A quantum Hall bilayer at total filling 1 of the n = 2 Landau level, with Yukawa repulsion

Spin-polarized electrons, half in each of two infinite planes, are confined to the n = 2 Landau level, at total filling ν = 1, with no tunnelling. Lengths are in magnetic lengths ℓ, and energies in e²/ℓ. The pair potential is v(r) = exp(−0.4r)/r, with transform v̂(k) = 2π/√(k² + 0.16). The level's form factor is F = 1 − x + (1/8)x², with x = k². Between the layers it is v_o = v(√(r² + d²)), for separations d = 0.3, 0.8 and 2. We bound ε, the least interaction energy per particle less the uniform mean field, in this projected model.

Bounds are rounded outwards: lower ones and their terms down, and upper ones (the trial states' energies) up. Gaps and percentages come from the printed numbers.

A particle has on average aₘ ≥ 0 partners of relative angular momentum m in its own layer, and bₘ ≥ 0 in the other. The guiding centres Rⱼ have three nonnegative structure factors s = ⟨|Σⱼσⱼ exp(ik·Rⱼ)|²⟩/N, averaged over angles. In s₊, σ = 1 and the mean density's peak is removed; in s₋, σ = ±1 by layer; and in sₓ, σ flips the layer. With [f] = ∫s f exp(−x/2) dx, x = k² and Laguerre's Lₘ(x),

aₘ = 1 − 2(−1)ᵐ + ([Lₘ]₊ + [Lₘ]₋)/2, bₘ = 1 + ([Lₘ]₊ − [Lₘ]₋)/2, [Lₘ]ₓ = (−1)ᵐ(2 − bₘ).

The last relation holds because swapping a pair's labels is, by the statistics, swapping its positions. Likewise aₘ = 0 for even m. With U_± = F²(v̂ ± v̂_o)/(8π), ε = ε₀ + ([U₊]₊ + [U₋]₋)/2, where ε₀ = −½∫(U₊ + U₋) exp(−x/2) dx = −0.27698, rounded down. Since s ≥ 0, any W ≤ U has [W] ≤ [U], and any Y ≥ 0 has [Y] ≥ 0. A certificate is a W whose moment the constraints bound from below. Interval arithmetic proves each inequality for all x > 0.

d = 0.3.
W₊ = 0.01745L₀ + 0.01135L₂ + 0.0173L₄ + 0.00095L₅ = 0.04705 − 0.09665x + 0.12465x²/2 − 0.0787x³/6 + 0.02205x⁴/24 − 0.00095x⁵/120 ≤ U₊
W₋ = 0.01725L₀ + 0.01125L₂ + 0.0172L₄ + 0.00095L₅ = 0.04665 − 0.09605x + 0.12395x²/2 − 0.0783x³/6 + 0.02195x⁴/24 − 0.00095x⁵/120 ≤ U₋

x | 0.5 | 1.2 | 2 | 3.4 | 8.4 | 8.6 | 19.3
U₊ | 0.1549 | 0.0001 | 0.0699 | 0.1895 | 0.2439 | 0.3226 | 57.31
W₊ | 0.0127 | 0.00004 | 0.0126 | 0.0426 | 0.1016 | 0.1357 | 33.38
U₋ | 0.0188 | 0.00003 | 0.0152 | 0.0522 | 0.1007 | 0.1345 | 33.21
W₋ | 0.0125 | −0.00004 | 0.0124 | 0.0422 | 0.1004 | 0.1342 | 33.16

So [W₊]₊ + [W₋]₋ = 0.1798 − 0.0941ν + 0.0002b₀ + 0.0001b₂ + 0.0001b₄ + 0.0019a₅, and ε ≥ −0.27698 + 0.04285 = −0.23413.

d = 0.8.
W₊ = 0.0247L₀ + 0.01625L₂ + 0.0245L₄ + 0.00225L₅ = 0.0677 − 0.14175x + 0.18575x²/2 − 0.1205x³/6 + 0.03575x⁴/24 − 0.00225x⁵/120 ≤ U₊
W₋ = 0.0248L₀ + 0.01595L₂ + 0.0244L₄ + 0.00225L₅ = 0.0674 − 0.14075x + 0.18485x²/2 − 0.1201x³/6 + 0.03565x⁴/24 − 0.00225x⁵/120 ≤ U₋
Y = 0.0001L₀ ≥ 0

x | 0.5 | 1.2 | 2 | 3.3 | 8 | 8.7 | 18
U₊ | 0.1322 | 0.0001 | 0.0556 | 0.1452 | 0.0964 | 0.2846 | 33.47
W₊ | 0.0176 | −0.0003 | 0.0183 | 0.0589 | 0.0820 | 0.2385 | 31.42
U₋ | 0.0415 | 0.0001 | 0.0294 | 0.0917 | 0.0786 | 0.2365 | 31.33
W₋ | 0.0177 | 0.00004 | 0.0186 | 0.0589 | 0.0779 | 0.2329 | 31.25
Y | 0.0001 | 0.0001 | 0.0001 | 0.0001 | 0.0001 | 0.0001 | 0.0001

So [W₊]₊ + [W₋]₋ − [Y]ₓ = 0.252 − 0.1354ν + 0.0003b₂ + 0.0001b₄ + 0.0045a₅, and ε ≥ −0.27698 + 0.05830 = −0.21868.

d = 2.
W₊ = 0.02605L₀ − 0.00005L₁ + 0.01675L₂ − 0.00005L₃ + 0.0257L₄ + 0.0027L₅ = 0.0711 − 0.1496x + 0.1978x²/2 − 0.12975x³/6 + 0.0392x⁴/24 − 0.0027x⁵/120 ≤ U₊
W₋ = 0.02625L₀ + 0.00005L₁ + 0.01685L₂ + 0.00005L₃ + 0.0258L₄ + 0.0028L₅ = 0.0718 − 0.1511x + 0.1998x²/2 − 0.13125x³/6 + 0.0398x⁴/24 − 0.0028x⁵/120 ≤ U₋
Y = 0.0002L₀ − 0.0001L₁ + 0.0001L₂ − 0.0001L₃ + 0.0001L₄ − 0.0001L₅ = 0.0001 + 0.0003x − 0.0006x²/2 + 0.0007x³/6 − 0.0004x⁴/24 + 0.0001x⁵/120 ≥ 0

x | 0.5 | 1.2 | 2.4 | 4 | 7.8 | 7.9 | 10 | 17.4
U₊ | 0.1040 | 0.0001 | 0.0752 | 0.1246 | 0.0576 | 0.0718 | 0.9624 | 27.44
W₊ | 0.0184 | −0.00004 | 0.0352 | 0.0662 | 0.0553 | 0.0691 | 0.9234 | 27.32
U₋ | 0.0697 | 0.0001 | 0.0693 | 0.1205 | 0.0572 | 0.0713 | 0.9592 | 27.43
W₋ | 0.0186 | −0.0001 | 0.0353 | 0.0664 | 0.0550 | 0.0689 | 0.9258 | 27.24
Y | 0.0002 | 0.0002 | 0.0002 | 0.0006 | 0.0019 | 0.0020 | 0.0064 | 0.3305

So [W₊]₊ + [W₋]₋ − [Y]ₓ = 0.2624 − 0.1422ν + 0.0055a₅, and ε ≥ −0.27698 + 0.06010 = −0.21688.

Upper bounds come from Hartree–Fock states. In a coherent one every electron is in the layers' even superposition, and in a staggered one each layer has its own shifted copy of the pattern.

State | d = 0.3 | d = 0.8 | d = 2
coherent uniform occupation | −0.2256 | −0.1898 | −0.1606
staggered stripes | −0.2014 (period 15.1) | −0.1899 (period 6.7) | −0.1890 (period 6.2)
staggered triangular Wigner crystal | −0.1759 | −0.1726 | −0.1708
staggered square Wigner crystal | −0.1815 | −0.1751 | −0.1718
staggered square crystal of 2-particle bubbles | −0.1849 | −0.1838 | −0.1827

Optimized lower bounds follow, first from the pair constraints up to a given m, and last with one group of them left out.

Constraints | d = 0.3 | d = 0.8 | d = 2 | Time
s ≥ 0 alone | −0.2770 | −0.2770 | −0.2770 | –
m ≤ 1 | −0.2770 | −0.2770 | −0.2770 | 0.2 s
m ≤ 3 | −0.2770 | −0.2770 | −0.2770 | 0.2 s
m ≤ 5 | −0.2341 | −0.2184 | −0.2160 | 0.2 s
m ≤ 7 | −0.2336 | −0.2178 | −0.2154 | 0.2 s
m ≤ 11 | −0.2331 | −0.2168 | −0.2151 | 0.4 s
m ≤ 15 | −0.2329 | −0.2167 | −0.2151 | 0.6 s
m ≤ 19 | −0.2328 | −0.2166 | −0.2150 | 1 s
m ≤ 19 without the statistics' zeros | −0.2329 | −0.2177 | −0.2157 | –
m ≤ 18 without aₘ ≥ 0 | −0.2328 | −0.2168 | −0.2154 | –
m ≤ 19 without bₘ ≥ 0 | −0.2329 | −0.2170 | −0.2150 | –
m ≤ 19 without sₓ ≥ 0 | −0.2331 | −0.2167 | −0.2150 | –

With gaps relative to the best trial energy:
At d = 0.3, −0.2328 ≤ ε ≤ −0.2256 (3.2%).
At d = 0.8, −0.2166 ≤ ε ≤ −0.1899 (14%), so the coherent uniform state (Halperin's 111) isn't the ground state.
At d = 2, −0.2150 ≤ ε ≤ −0.1890 (14%), so the coherent uniform state (Halperin's 111) isn't the ground state.

The first amplitudes at the relaxations' optima are uncertified, and 0 means under 0.0005.

m | 0 | 1 | 2 | 3 | 4 | 5 | 6 | 7
pseudopotential Vₘ in a layer | 0.269 | 0.139 | 0.164 | 0.117 | 0.149 | 0.0806 | 0.0562 | 0.0422
d = 0.3, Vₘ across | 0.219 | 0.134 | 0.134 | 0.110 | 0.109 | 0.0755 | 0.0546 | 0.0414
d = 0.3, aₘ | 0 | 1.98 | 0 | 1.25 | 0 | 0 | 0 | 3.83
d = 0.3, bₘ | 0 | 2.02 | 0 | 2.75 | 0 | 4.00 | 0.003 | 0.16
d = 0.8, Vₘ across | 0.160 | 0.114 | 0.102 | 0.0878 | 0.0769 | 0.0610 | 0.0476 | 0.0376
d = 0.8, aₘ | 0 | 2.15 | 0 | 0.87 | 0 | 0 | 0 | 5.29
d = 0.8, bₘ | 0.49 | 1.24 | 0.78 | 2.23 | 0 | 2.49 | 0.99 | 0
d = 2, Vₘ across | 0.0795 | 0.0653 | 0.0561 | 0.0485 | 0.0416 | 0.0354 | 0.0299 | 0.0253
d = 2, aₘ | 0 | 2.11 | 0 | 0.88 | 0 | 0 | 0 | 5.42
d = 2, bₘ | 0.70 | 1.18 | 0.79 | 1.94 | 0 | 2.20 | 1.18 | 0